Sturmian bounds for H₆⁵⁺ as a piece of the simple cubic lattice

Nuclei 1–6, each of charge 1, are fixed at (0,0,1), (0,1,1), (0,2,0), (0,2,1), (1,2,1) and (2,2,1), in units of 1.2. An electron in ℝ³, at distances r₁, …, r₆ from them, has H = −½Δ − 1/r₁ − … − 1/r₆ in atomic units. We enclose its ground energy E.

Bounds are rounded outwards (lower ones down, upper ones up), and the ratios Mv/v up for E's lower bound and down for its upper one. Gaps and percentages of −E come from the printed bounds.

The point group Cs makes the sites within {1,6} and {2,5} equivalent. The table gives the distances Rᵢⱼ, the potential of the other charges Zⱼ, and ⟨H⟩ (rounded up) in each nucleus's own 1s orbital. Distances, overlaps and matrices are shown rounded, but used unrounded.
site | to 1 | to 2 | to 3 | to 4 | to 5 | to 6 | Σ Zⱼ/Rᵢⱼ | 1s energy
1 | 0 | 1.2 | 2.68 | 2.4 | 2.68 | 3.39 | 2.29 | −2.59
2 | 1.2 | 0 | 1.70 | 1.2 | 1.70 | 2.68 | 3.22 | −3.27
3 | 2.68 | 1.70 | 0 | 1.2 | 1.70 | 2.68 | 2.76 | −2.97
4 | 2.4 | 1.2 | 1.2 | 0 | 1.2 | 2.4 | 3.33 | −3.31
Site 4 gives E ≤ −3.31, and merging all 6 units of charge gives E ≥ −18.

In the inner product of −½Δ + k²/2, k/rᵢ = Σₙ Pᵢₙ/n, where Pᵢₙ projects on the n² Sturmians of shell n about site i (hydrogen orbitals, all with exponent k). So H ≥ −k²/2 exactly when K = Σ ZᵢPᵢₙ/n is at most k (Birman–Schwinger). Past shell N, replacing 1/n by 1/(N+1) raises K and gives a lower bound on E, while replacing it by 0 gives an upper bound. As Σₙ Pᵢₙ = 1, either leaves a finite matrix.

For N = 1, K ≤ 3 + ½Σ ZᵢPᵢ₁, and that sum's nonzero eigenvalues are those of Mᵢⱼ = S(Rᵢⱼ)Zⱼ, with the overlap S(R) = (1+kR)e^(−kR). For a positive v, the top one lies between the least and greatest (Mv)ᵢ/vᵢ (Collatz–Wielandt). At k = 3.6, S(1.2) = 0.071, S(1.70) = 0.016, S(2.4) = 0.0017, S(2.68) = 0.00068 and the rest are under 0.0005. Here are M, with its columns summed over equivalent sites, and a v:
M | 1,6 | 2,5 | 3 | 4 | v | Mv/v
1 | 1.000 | 0.071 | 0.001 | 0.002 | 1 | 1.150
2 | 0.071 | 1.016 | 0.016 | 0.071 | 2 | 1.174
3 | 0.001 | 0.032 | 1 | 0.071 | 2 | 1.139
4 | 0.003 | 0.142 | 0.071 | 1 | 3 | 1.143
So K ≤ 3 + 1.174/2 ≤ 3.6, and E ≥ −6.48.
For the upper bound, K ≥ Σ ZᵢPᵢ₁. At k = 1.85, S(1.2) = 0.350, S(1.70) = 0.179, S(2.4) = 0.064, S(2.68) = 0.042 and S(3.39) = 0.014. Here are M, with its columns summed over equivalent sites, and a v:
M | 1,6 | 2,5 | 3 | 4 | v | Mv/v
1 | 1.014 | 0.391 | 0.042 | 0.064 | 2 | 1.987
2 | 0.391 | 1.179 | 0.179 | 0.350 | 4 | 1.859
3 | 0.083 | 0.359 | 1 | 0.350 | 3 | 1.999
4 | 0.128 | 0.699 | 0.350 | 1 | 4 | 2.025
So K reaches 1.859 ≥ 1.85, and E ≤ −1.71125.

More shells, with k tuned, give these bounds in interval arithmetic. Only functions invariant under Cs are needed, as the ground state is positive.
N | functions | tail 6/(N+1) | lower | upper | gap/(−E) | time
1 | 4 | 3 | −6.41 | −1.79 | 118% | 20 ms
2 | 18 | 2 | −4.45 | −2.74 | 44% | 20 ms
3 | 48 | 3/2 | −4.07 | −3.40 | 17% | 30 ms
4 | 100 | 6/5 | −3.98 | −3.72 | 6.6% | 40 ms
6 | 294 | 6/7 | −3.939 | −3.900 | 0.99% | 90 ms
8 | 648 | 2/3 | −3.932 | −3.917 | 0.38% | 0.4 s
11 | 1584 | 1/2 | −3.9291 | −3.9233 | 0.15% | 2.6 s
From N = 6 to 11 the gap falls like N^−3.1. The upper bound passes site 4's −3.31 by N = 3. An uncertified Ritz calculation in 294 Gaussians gives −3.9269.

A cut only misprices the weight beyond it. Here, uncertified, are the N = 11 trial state's weights ⟨Pᵢₙ⟩ in percent, the Gaussians' ⟨1/rᵢ⟩ = −∂E/∂Zᵢ, and the same derivative of the N = 2 lower bound.
site | n=1 | 2 | 3 | 4 | 5 | 6 | n>6 | ⟨1/rᵢ⟩ | at N=2
1 | 2.1 | 9.2 | 23.8 | 31.8 | 21.4 | 6.4 | 5.3 | 0.506 | 0.817
2 | 25.8 | 35.6 | 28.4 | 7.4 | 1.1 | 0.6 | 1.1 | 0.984 | 1.22
3 | 14.1 | 33.2 | 36.7 | 12.3 | 1.3 | 0.9 | 1.5 | 0.827 | 1.10
4 | 39.1 | 42.1 | 14.8 | 2.0 | 1.1 | 0.4 | 0.5 | 1.17 | 1.52
So ⟨−½Δ⟩ ≈ −3.927 + 2×0.506 + 2×0.984 + 0.827 + 1.17 ≈ 1.1. Cutting only some sites from 8 shells to 2 drops the lower bound from −3.932 to −4.261 for {1,6} (8.4% of −E), −3.982 for {2,5} (1.3%), −3.968 for {3} (0.92%) and −3.944 for {4} (0.31%).

Taking one nucleus away, with the others fixed, releases its repulsion less the rise in E:
removed | N | new E | repulsion lost | net energy released
1 | 10 | [−3.4591, −3.4535] | [2.2899, 2.2900] | [1.814, 1.826]
2 | 8 | [−3.120, −3.105] | [3.2178, 3.2179] | [2.393, 2.415]
3 | 12 | [−3.2054, −3.2011] | [2.7572, 2.7573] | [2.029, 2.040]
4 | 10 | [−2.9601, −2.9532] | [3.3333, 3.3334] | [2.357, 2.371]
Losing nucleus 2 provably releases most among these.